Proving the ground-state spin of a seven-site cluster with 16 bonds as a hopping varies

The seven sites have one orbital each, and the 16 bonds are 1–2–…–7, 1–3, 1–4, 1–5, 1–6, 1–7, 2–7, 3–6, 3–7, 4–6 and 4–7. The Hamiltonian is H = −t Σ hᵢⱼ + U Σ nᵢ↑nᵢ↓, where hᵢⱼ = Σσ (c†ᵢσ cⱼσ + h.c.) hops along a bond. Here t = 1 and U = 4, so energies are in units of t.

Let H(λ) be this Hamiltonian with the hopping on 3–4, 3–6, 4–7 and 6–7 multiplied by λ. E(S) is the finite model's lowest energy with six electrons and total spin S. Which spin is lowest at each point of 1.2 ≤ λ ≤ 2.4?

Lower bounds are rounded down, intervals where the spin is proved are rounded inwards, and those that contain a crossing outwards. Percentages come from the printed intervals.

Values on a grid prove nothing in between, but each E is a minimum of functions linear in λ, and so is concave. It therefore lies above the chord through any two lower bounds, between their points, and below the straight line ⟨H(λ)⟩ of any one trial state, whose slope is that state's hopping energy on the scaled bonds per unit λ. The lower bounds below come from verified Cholesky factorizations (the numbers of multiplets are 490 for S = 0 and 588 for S = 1; 0.6 s in all), and the lines from the lowest state at each point, rounded upwards.

λ | E(0) ≥ | line above E(0) | E(1) ≥ | line above E(1) | other spins ≥
1.2 | −7.4521 | −5.141 − 1.9258λ | −7.1736 | −4.5996 − 2.1448λ | −6.4349
1.7 | −8.5270 | −4.4925 − 2.3732λ | −8.4705 | −3.3756 − 2.9969λ | −7.7853
1.8 | −8.7688 | −4.3359 − 2.4626λ | −8.7770 | −3.1399 − 3.1316λ | −8.0800
2 | −9.2792 | −3.9981 − 2.6405λ | −9.4266 | −2.7216 − 3.3524λ | −8.7004
2.4 | −10.7046 | −1.8146 − 3.7041λ | −10.8247 | −2.1782 − 3.6026λ | −10.1018

The lines above E(0) from λ = 1.2 and 1.7 meet at λ ≈ 1.44949, at a height of −7.9324. The nearest rival chord, under E(1), is at −7.8207 there and clears both ends too, so S = 0 on that whole interval. Between λ = 1.7 and 1.8, the chord under E(1) minus the line −4.4925 − 2.3732λ above E(0) goes from 0.05644 to −0.01274, which gives S = 0 from 1.7 up to 1.781. Between λ = 1.8 and 1.7, the chord under E(0) minus the line −3.1399 − 3.1316λ above E(1) goes from 0.00798 to −0.06338, which gives S = 1 from 1.8 down to 1.789. The points were chosen one at a time, each near the middle of a long stretch that was still open. Using every interval's chords and the lines from its two ends, they decide this much:

point added | proved | share of the range left open
1.2 and 2.4 | S = 0 on (1.2, 1.44); S = 1 on (2.27, 2.4) | 69%
2 | S = 0 on (1.2, 1.51); S = 1 on (1.87, 2.4) | 30%
1.7 | S = 0 on (1.2, 1.769); S = 1 on (1.816, 2.4) | 3.9%
1.8 | S = 0 on (1.2, 1.786); S = 1 on (1.789, 2.4) | 0.25%

The singlet and the triplet cross somewhere in 1.786 ≤ λ ≤ 1.789. At λ = 1.8 their lines' slopes are −2.4626 and −3.1316, so raising λ favours the triplet.